7 repelling beads joined by 9 springs

Classical beads a to g move in three dimensions. Each of the springs ab, bc, be, bf, cd, de, df, ef, fg has the energy r²/2, and each of the 21 pairs of beads adds 1/r, r being their distance. Springs can cross. Enclose the lowest energy E₀.

Bounds are rounded outwards (lower ones down, upper ones up), the best c down, and energies in other dimensions up. Gaps come from the printed bounds.

For any w > 0, 1/r ≥ m(w) − wr²/2 with m = (3/2)w^(1/3), and equality at w = 1/r³. Giving each pair a weight w leaves Σ m(w) plus a quadratic form in the positions, with the matrix Ω = L − L(w), where L is the springs' graph Laplacian and L(w) that of the weights. So Ω ⪰ 0 proves E₀ ≥ Σ m(w).

Equal weights. The degrees are 1, 4, 2, 3, 3, 4, 1, and det(λ − L) = λ(λ⁶ − 18λ⁵ + 125λ⁴ − 422λ³ + 717λ² − 572λ + 168). Its lowest nonzero root, 0.7399, must cover the eigenvalue 7w of L(w), so w = 0.1057 and E₀ ≥ 14.89.

Paths. There are 9, 9, 3 pairs at graph distances D = 1, 2, 3. Try w = c/D³. By Cauchy–Schwarz a pair's r² is at most D times the sum of r² along a shortest path, so it loads each spring there by c/D², shared equally among such paths. The loads, divided by c, are
ab fg: 1 + 3/4 + 2/9 = 1.9722
bf: 1 + (17/6)/4 + (11/6)/9 = 1.912
bc: 1 + (7/3)/4 + (5/6)/9 = 1.6759
df: 1 + (11/6)/4 + (5/6)/9 = 1.5509
be: 1 + (11/6)/4 + (1/3)/9 = 1.4954
cd: 1 + (4/3)/4 + (5/6)/9 = 1.4259
ef: 1 + 1/4 = 1.25
de: 1 + (5/6)/4 + (1/3)/9 = 1.2454
Loads up to 1 keep Ω ⪰ 0, so c ≈ 0.5070. The unrounded c gives m ≈ 1.1961, 0.5981, 0.3987 and E₀ ≥ 17.34. Testing Ω directly allows c = 0.5861, for 18.20.

Free weights. E is convex in the Gram matrix of the beads, so its minimum in 6 dimensions is easy to find, and its unrounded distances give the best w, here rounded down.
pairs | D | r | w | m
ab | 1 | 1.298 | 0.457 | 1.15539
bc | 1 | 1.254 | 0.506 | 1.19529
be | 1 | 1.141 | 0.672 | 1.31386
bf | 1 | 1.342 | 0.413 | 1.11706
cd | 1 | 1.149 | 0.658 | 1.30467
de | 1 | 1.069 | 0.817 | 1.40227
df | 1 | 1.181 | 0.607 | 1.27005
ef | 1 | 1.021 | 0.938 | 1.46834
fg | 1 | 1.293 | 0.462 | 1.15959
ac | 2 | 2.206 | 0.0931 | 0.67984
ae | 2 | 2.300 | 0.0822 | 0.65220
af | 2 | 2.510 | 0.0632 | 0.59749
bd | 2 | 1.506 | 0.292 | 0.99514
bg | 2 | 2.538 | 0.0611 | 0.59080
ce | 2 | 1.649 | 0.222 | 0.90826
cf | 2 | 1.877 | 0.151 | 0.79876
dg | 2 | 2.293 | 0.0829 | 0.65405
eg | 2 | 2.195 | 0.0945 | 0.68323
ad | 3 | 2.787 | 0.0462 | 0.53823
ag | 3 | 3.503 | 0.0232 | 0.42781
cg | 3 | 3.092 | 0.0338 | 0.48499
Ω has the diagonal 0.235, 1.599, 0.336, 0.497, 0.174, 1.366, 0.243, and exact elimination finds only the positive pivots 0.235, 0.345, 0.07, 0.007, 0.008, 0.002. So E₀ ≥ 19.3973. Weights of 14 digits (<0.01 s) give 19.404164, and with the best of 150 descents in 3D,
19.404164 ≤ E₀ ≤ 19.404165.

Relative to the upper bound, the gap is 23% with equal weights, 11% with paths, 6.2% with the best c and under 0.0001% with free weights. The relaxed optimum spans 3 dimensions (numerically), with Σx² = 7.66, 3.52, 0.816 along its principal axes. The best energies found in 1D (22.2088) and in 2D (19.6811) obey the same bound.